⁹Be in the p3/2–p1/2 shell model with pairing and quadrupole forces, spin 1/2

⁹Be is modelled as two protons and three neutrons outside an inert ⁴He core, in the finite basis of the orbits 0p3/2 and 0p1/2 at ε = 0 and 3 MeV. They interact only through isovector pairing of time-reversed states, with G = 1 MeV (so that a J = 0 pair in one orbit gains (j + ½)G), and the force −1.5 MeV·(r₁r₂/b²)² P₂(cos θ₁₂) between distinct nucleons, for oscillator orbitals of length b. Bound E, the lowest of the 14 levels with spin I = 1/2.

After allowing for any numerical error, bounds are rounded outwards (lower ones down, upper ones up). Gaps come from the printed numbers, and each set of other percentages is rounded to sum to 100%, counting any unlisted rest.

Diagonal elements of the interaction V, in MeV:
p3/2–p3/2, J = 0…3: −3.88, −0.38, 1.13, −0.38
p3/2–p1/2, J = 1, 2: −1.88, −0.38 (T = 0) and 1.88, 0.38 (T = 1)
p1/2–p1/2, J = 0, 1: −1.00, 0
Between J = 0 pairs in p3/2, p1/2, V ≈ [−3.88, −4.07; −4.07, −1.00].

Average over all determinants of protons (p3/2)², neutrons (p3/2)³. Pair counts times means of the unrounded V, isospin 0 then 1, are 3.75·(−0.375) + 6.25·0.292 for p3/2–p3/2. With Σε = 0, this centroid, taken without regard to spin, is 0.42.

H is the sum over 10 pairs of V + (ε₁ + ε₂)/4, whose lowest eigenvalues, with their (J, T), are at least −6.305 (0, 1), −3.280 (1, 0), −0.376 (3, 0) and 0.064 (2, 1). So E ≥ 10·(−6.305) ≥ −63.05. By Sasaki's bound one pair state holds at most (5 − 1)/2 = 2 pairs, so filling the multiplets gives E ≥ 6·(−6.305) + 4·(−3.280) ≥ −50.95.

Minimizing ⟨H⟩ over two-body density matrices that obey necessary conditions gives a lower bound. Coupled to good angular momentum, the matrix has 15 entries, with ⟨I²⟩ = 3/4 and ⟨T²⟩ ≥ 3/4. D, Q and G require ⟨O†O⟩ ≥ 0 for O = aa, a†a† and a†a, and T1 and T2 require ⟨O†O + OO†⟩ ≥ 0 for a†a†a† and a†a†a, in blocks labelled by the rank and isospin of O. Where a row's optimum clearly violates a block not yet imposed, one is named.
conditions | blocks, largest size | E ≥ | gap | violated eigenvalue | time
D | 6, 3 | −39.18 | 341% | G(1, 0): −0.90 | 20 ms
DQ | 12, 3 | −39.18 | 341% | G(1, 0): −0.90 | 20 ms
DG | 14, 4 | −16.19 | 85% | T1(1/2, 1/2): −0.13 | 30 ms
DQG | 20, 4 | −16.19 | 85% | T1(1/2, 1/2): −0.13 | 30 ms
+T1 | 27, 5 | −13.59 | 56% | T2(3/2, 1/2): −0.026 | 40 ms
+T2 | 36, 17 | −13.26 | 52% | – | 80 ms
From above, diagonalization (62 states, 40 ms) gives −8.56. So −13.26 ≤ E ≤ −8.56 MeV, with the lower bound from the +T2 row, whose own certificate isn't printed. Gaps to that upper bound are shares of 8.98 MeV, the trial state's gain below the centroid.

In the trial state, the DQG certificate's squares make up its gap of 7.63 MeV (G 98%, D 2%). Of its 8 G blocks, these matter most. Listed, from unrounded values, are the lowest eigenvalue at the DQ optimum, the MeV lost if the block is dropped, its squares' value in the trial state, and the main transitions in its leading square.
block | eigenvalue | loss | value | transitions
(1, 0) | −0.90 | 5.1 | 2.84 | 48% p1/2→p3/2, 27% p1/2→p1/2, 25% p3/2→p1/2
(2, 0) | −0.68 | 1.1 | 0.93 | 65% p1/2→p3/2, 35% p3/2→p1/2
(3, 0) | −0.44 | 0.99 | 0.31 | 100% p3/2→p3/2
(1, 1) | −0.42 | 0.85 | 3.36 | 44% p1/2→p3/2, 36% p3/2→p3/2, 14% p3/2→p1/2

The orbits' occupations (uncertified), and the number of pairs in the fullest J = 0 isotriplet:
optimum | p3/2 | p1/2 | pairs
DQ | 3.80 | 1.20 | 6.15
DQG | 4.00 | 1.00 | 2.52
+T1 | 4.16 | 0.84 | 2.49
+T2 | 4.27 | 0.73 | 2.39
diagonalization | 3.62 | 1.38 | 2.14

The lowest level of each of these spins, with the same H, has these two lower bounds and upper bound:
I | DQG | +T2 | E ≤
1/2 | −16.19 | −13.26 | −8.56
3/2 | −14.76 | −11.79 | −9.85
5/2 | −12.23 | −8.00 | −5.50
7/2 | −7.72 | −2.21 | −0.88
9/2 | −0.72 | 5.87 | 5.96
These figures can't order I = 1/2 against I = 3/2. Above the I = 3/2 level, I = 5/2 lies at 1.85 to 6.29, I = 7/2 lies at 7.64 to 10.91 and I = 9/2 lies at 15.72 to 17.75 MeV.